The spectral gap from a supersymmetric partner

(a) On the line let W = x³/2 + 3x and H₋ = −d²/dx² + W² − W′. Bound the gap Δ above its ground state.
(b) As in (a), with W = 3x³/2 + 3x.
(c) As in (a), with W = 3x³ + 3x.

Bounds are rounded outwards (lower ones down, upper ones up). Percentages come from the rounded numbers as printed.

(a) With Q = d/dx + W, H₋ = Q†Q annihilates the normalizable exp(−∫W). QQ† has the same spectrum without that zero, so Δ is the lowest level of H = QQ† = −d²/dx² + V, with V = W² + W′. V and its ground state are even, so only x > 0 is written. For x > 0, V = x⁶/4 + 3x⁴ + 21x²/2 + 3.

As H = H₋ + 2W′ and
  2W′ − 6 = 3x² ≥ 0
the Bakry–Émery bound is Δ ≥ 6.

For real w(x), integrating ‖ψ′ + wψ‖² by parts gives H = A†A + U, with A = d/dx + w and U = V + w′ − w² (w(0) = 0 leaves no boundary term). As A†A ≥ 0, Δ ≥ inf U, and a number lies under U if the difference can be written with no negative term.

With w = ax, U = x⁶/4 + 3x⁴ + (21/2 − a²)x² + a + 3, and inf U is largest near a = 3.38. For w = 10x/3,
  w′ = 10/3 and w² = 100x²/9
  U = x⁶/4 + 3x⁴ − 11x²/18 + 19/3
  U − 63/10 = x⁶/4 + 3x⁴ − 11x²/18 + 1/30 = (605/216)(x² − 6/55)² + x⁶/4 + 43x⁴/216 ≥ 0
so Δ ≥ 63/10 = 6.3.

No orthogonality is needed for an upper bound on the partner. The state ψ = e^(−ax²/2) has ⟨xⁿ⁺²⟩/⟨xⁿ⟩ = (n + 1)/(2a), and kinetic energy a/2. So ⟨H⟩ = a/2 + 15/(32a³) + 9/(4a²) + 21/(4a) + 3, which has a minimum near a = 3.63, and a = 7/2 gives Δ ≤ 7/4 + 15/1372 + 9/49 + 3/2 + 3 = 4421/686 < 6.445.

So 6.300 ≤ Δ ≤ 6.445, a gap of 2.3% of Δ itself. Numerically (uncertified) Δ ≈ 6.4387. On the same scale the lower bounds 6.000 and 6.300 miss it by 6.8% and 2.2%, and the upper by 0.098%.

(b) For x > 0, V = 9x⁶/4 + 9x⁴ + 27x²/2 + 3.

As H = H₋ + 2W′ and
  2W′ − 6 = 9x² ≥ 0
the Bakry–Émery bound is Δ ≥ 6.

With w = ax, U = 9x⁶/4 + 9x⁴ + (27/2 − a²)x² + a + 3, and inf U is largest near a = 3.98. For w = 4x,
  w′ = 4 and w² = 16x²
  U = 9x⁶/4 + 9x⁴ − 5x²/2 + 7
  U − 273/40 = 9x⁶/4 + 9x⁴ − 5x²/2 + 7/40 = (125/14)(x² − 7/50)² + 9x⁶/4 + x⁴/14 ≥ 0
so Δ ≥ 273/40 = 6.825.

With w = bx³ + ax, U = (9/4 − b²)x⁶ + (9 − 2ab)x⁴ + (−a² + 3b + 27/2)x² + a + 3, and inf U is largest near a = 4.11 and b = 1.17. For w = 7x³/6 + 37x/9,
  w′ = 7x²/2 + 37/9 and w² = 49x⁶/36 + 259x⁴/27 + 1369x²/81
  U = 8x⁶/9 − 16x⁴/27 + 8x²/81 + 64/9
  U − 64/9 = 8x⁶/9 − 16x⁴/27 + 8x²/81 = (8/9)x²(x² − 1/3)² ≥ 0
so Δ ≥ 64/9 > 7.1111.

Take ψ = (1 + x²)φ with φ = e^(−3x²), so that ψ′/φ = −6x³ − 4x. Averaging over the normalized φ², ⟨xⁿ⁺²⟩/⟨xⁿ⟩ = (n + 1)/12, so ⟨x²⟩ = 1/12, ⟨x⁴⟩ = 1/48, ⟨x⁶⟩ = 5/576, ⟨x⁸⟩ = 35/6912 and ⟨x¹⁰⟩ = 35/9216. Then
  norm = ⟨x⁴ + 2x² + 1⟩ = 1/48 + 1/6 + 1 = 19/16
  kinetic = ⟨36x⁶ + 48x⁴ + 16x²⟩ = 5/16 + 1 + 4/3 = 127/48
  potential = ⟨9x¹⁰/4 + 27x⁸/2 + 135x⁶/4 + 39x⁴ + 39x²/2 + 3⟩ = 35/4096 + 35/512 + 75/256 + 13/16 + 13/8 + 3 = 23787/4096
and Δ ≤ (127/48 + 23787/4096)/(19/16) = 5467/768 < 7.1185.

So 7.1111 ≤ Δ ≤ 7.1185, a gap of 0.10% of Δ itself. Numerically (uncertified) Δ ≈ 7.11710. On the same scale the lower bounds 6.0000, 6.8250 and 7.1111 miss it by 16%, 4.1% and 0.084%, and the upper by 0.020%.

(c) For x > 0, V = 9x⁶ + 18x⁴ + 18x² + 3.

As H = H₋ + 2W′ and
  2W′ − 6 = 18x² ≥ 0
the Bakry–Émery bound is Δ ≥ 6.

With w = ax, U = 9x⁶ + 18x⁴ + (18 − a²)x² + a + 3, and inf U is largest near a = 4.70. For w = 9x/2,
  w′ = 9/2 and w² = 81x²/4
  U = 9x⁶ + 18x⁴ − 9x²/4 + 15/2
  U − 951/128 = 9x⁶ + 18x⁴ − 9x²/4 + 9/128 = 18(x² − 1/16)² + 9x⁶ ≥ 0
so Δ ≥ 951/128 > 7.429.

The state ψ = e^(−ax²/2) has ⟨xⁿ⁺²⟩/⟨xⁿ⟩ = (n + 1)/(2a), and kinetic energy a/2. So ⟨H⟩ = a/2 + 135/(8a³) + 27/(2a²) + 9/a + 3, which has a minimum near a = 5.57, and a = 11/2 gives Δ ≤ 11/4 + 135/1331 + 54/121 + 18/11 + 3 = 42241/5324 < 7.935.

So 7.429 ≤ Δ ≤ 7.935, a gap of 6.4% of Δ itself. Numerically (uncertified) Δ ≈ 7.9100. On the same scale the lower bounds 6.000 and 7.429 miss it by 24% and 6.1%, and the upper by 0.32%.